An image state outside a metal in a pressing field and a parallel magnetic field

The image charge is 1, so v = 0.25/z. In atomic units H = −½ d²/dz² + V on the continuum z > 0, with a hard wall at 0 and V = −v + 0.001z + 0.0008z², for B = 0.04 and an orbit centred on the wall. Enclose E, the lowest level.

Bounds are rounded outwards (lower ones down, upper ones up), and coefficients so as to lower each tangent and raise the parabola; even an exact value may get a small safety margin. Gaps and percentages come from the printed numbers.

Since V ≥ −0.25/z, the Coulomb level with no nodes, n = 1, gives E ≥ −0.25²/(2·1²) = −1/32. V is convex in 1/z, so it lies above its tangent at z = 3.2, 0.03097 − 0.3127/z. Hence E ≥ 0.03097 − 0.3127²/(2·1²) ≥ −0.01793. V is concave in z², so it lies below the parabola −0.07249 + 0.001901z² that touches at z = 5. Its frequency is ω = √0.003802, so E ≤ −0.07249 + 1.5ω ≤ 0.02001.

The positive function ψ = z (z + 230)^(1196) exp(−5.45z) has
  Hψ/ψ = V − 14.85125 + 0.25/z + 6523.4/(z + 230) − 714610/(z + 230)².
Interval arithmetic shows that this exceeds −0.008 everywhere, so by Barta's theorem E does too.
Some values, each from the unrounded v:
z | V | tangent | parabola | Hψ/ψ
0.1 | −2.50 | −3.10 | −0.0725 | 0.00218
0.4 | −0.624 | −0.751 | −0.0722 | 8.15e-4
1 | −0.248 | −0.282 | −0.0706 | −0.00161
2 | −0.120 | −0.125 | −0.0649 | −0.00474
3 | −0.0731 | −0.0733 | −0.0554 | −0.00670
4 | −0.0457 | −0.0472 | −0.0421 | −0.00748
6 | −0.00687 | −0.0211 | −0.00405 | −0.00547
10 | 0.0650 | −3.00e-4 | 0.118 | 0.0132
20 | 0.328 | 0.0153 | 0.688 | 0.149

Temple's E ≥ ⟨H⟩ − variance/(ρ − ⟨H⟩) needs a floor ρ under all but one level. The tangent at z = 6, with n = 2, gives 0.0983 − 0.6317²/(2·2²) ≥ 0.0484. That is used as ρ. The trial φ = z (1 + 0.23z)exp(−0.48z) has Hφ = z (0.0481 − 0.026496z)exp(−0.48z) + (V + 0.25/z)φ, so ⟨H⟩ ≈ 0.06297 − 0.08839 + 0.00406 + 0.01705 = −0.00431, the first term being kinetic, with variance 1.60e-4. Subtracting 1.60e-4/0.0527 gives E ≥ −0.0074.

Lehmann's and Ritz's bounds from z (1 + (α − 0.25)z)exp(−αz), with a geometric sequence of α chosen afresh in each row. The moments (uncertified) are Ritz's, and the variance is that of the mixture with the highest Temple bound. Gaps are relative to the last ⟨v⟩.
functions | first α | ratio | ⟨z⟩ | ⟨v⟩ | variance | lower | upper | gap/⟨v⟩ | seconds, given the α
1 | 0.48 | – | 4.06 | 0.0884 | 1.6e-4 | −0.0074 | −0.0043 | 0.036 | 0.007
2 | 0.54 | 1.3 | 4.07 | 0.0862 | 4.0e-5 | −0.00555 | −0.00479 | 0.0088 | 0.01
3 | 0.63 | 1.2 | 4.03 | 0.0864 | 1.1e-5 | −0.00517 | −0.00496 | 0.0024 | 0.01
5 | 0.5 | 1.2 | 4.02 | 0.0864 | 6.6e-7 | −0.005008 | −0.004994 | 1.6e-4 | 0.01
8 | 0.4 | 1.2 | 4.02 | 0.0864 | 1.1e-7 | −0.0049984 | −0.0049964 | 2.3e-5 | 0.02
12 | 0.3 | 1.2 | 4.02 | 0.0864 | 7.4e-10 | −0.004996597 | −0.004996582 | 1.7e-7 | 0.05

So −0.004996597 ≤ E ≤ −0.004996582. Half of the variance comes from z < 4.7 with one function, and from z < 16 with 12. Relative to ⟨v⟩, the earlier lower bounds fall short of the best upper one by 30% (Coulomb), 15% (tangent) and 3.5% (Barta).

Varying B:
B | tangent | parabola | lower | upper
0.014 | −0.02604 | −0.00118 | −0.022129 | −0.022128
0.028 | −0.02238 | 0.00912 | −0.013996 | −0.013994
0.04 | −0.01793 | 0.02001 | −0.004997 | −0.004996
0.056 | −0.0108 | 0.0361 | 0.008743 | 0.008746
0.112 | 0.0208 | 0.0992 | 0.065021 | 0.065033